A renormalized lower bound for a spin-½ chain with XYY and XZ terms

Each site n ∈ ℤ has a spin ½, with Pauli matrices Xₙ, Yₙ, Zₙ, and

H = Σₙ [XₙYₙ₊₁Yₙ₊₂ + XₙZₙ₊₁].

Bound the ground-state energy per site, e, by consistent marginals that a matrix-product tensor compresses.

Bounds are rounded outwards (lower ones down, upper ones up). Gaps come from the printed numbers.

Take the matrix-product state with A(↑) = [[8, 2], [−2, −3]] and A(↓) = [[−4, 5], [−5, −3]]. On the entries 11, 12, 22 of a symmetric M, its transfer map M → ΣAMAᵀ is [[80, −8, 29], [4, −41, −21], [29, 42, 18]], with leading eigenvalue 91.23. Contracting with the left and right fixed points [[0.725, 0.022], [0.022, 0.275]] and [[0.725, −0.022], [−0.022, 0.275]] (shown rounded) gives ⟨XₙYₙ₊₁Yₙ₊₂⟩ = −0.44517 and ⟨XₙZₙ₊₁⟩ = −0.55150, so e ≤ −0.9966. Bond dimension χ = 48 gives e ≤ −1.01626. The best product state found has −0.53791, which puts the correlation energy at about 0.47835. Gaps to −1.01626, in brackets below, are fractions of that.

Minimizing the energy over density matrices of a window whose left and right marginals agree gives e ≥ −1.345 on 3 sites (69%), −1.065 on 4 (10%), −1.029 on 5 (2.7%), −1.0255 on 6 (1.9%) and −1.0176 on 7 (0.28%), the last in 2 s.

Beyond six sites, keep only ω = (1⊗W⊗1)ρ(1⊗W⊗1)ᵀ, of side 4χ², where W sends the inner spins to the product of their matrices: ↑↑ → [[60, 10], [−10, 5]], ↑↓ → [[−42, 34], [23, −1]], ↓↑ → [[−42, −23], [−34, −1]], ↓↓ → [[−9, −35], [35, −16]], and so on. If R and L multiply in one more spin's matrix on the right and on the left, the next length's ω′ ⪰ 0 has tr_right ω′ = (1⊗R)ω(1⊗R)ᵀ and tr_left ω′ = (L⊗1)ω(L⊗1)ᵀ. The true state meets all these conditions whatever the tensor, so each entry below is a lower bound on e. A column ends when it stalls, closes the gap or grows costly.

sites | side of ρ | the tensor above | a χ = 3 tensor with energy −1.0142 | a χ = 4 tensor with energy −1.01570
8 | 256 | −1.0195 (0.68%), 0.2 s | −1.0177 (0.30%), 0.5 s | −1.0176 (0.28%), 4 s
12 | 4096 | −1.0192 (0.61%), 0.3 s | −1.01721 (0.20%), 1 s | −1.01675 (0.10%), 13 s
16 | 65536 | −1.0192 (0.61%), 0.4 s | −1.01721 (0.20%), 2 s | −1.01674 (0.10%), 23 s

Compression leaves a gap of 0.00048 at best in this table, 2.8 times smaller than the 0.00134 of seven full sites. A random χ = 2 tensor gives −1.0224 (1.3%) on 12 sites. Altogether −1.01674 ≤ e ≤ −1.01626. The lower bound comes from the table's entry for 16 sites and χ = 4, and the upper from the state with χ = 48, by separate certificates that are not printed.

uncertified mean | optimum on 16 sites, χ = 4 | a trial state of large χ
XₙYₙ₊₁Yₙ₊₂ | −0.4484 | −0.4470
XₙZₙ₊₁ | −0.5683 | −0.5692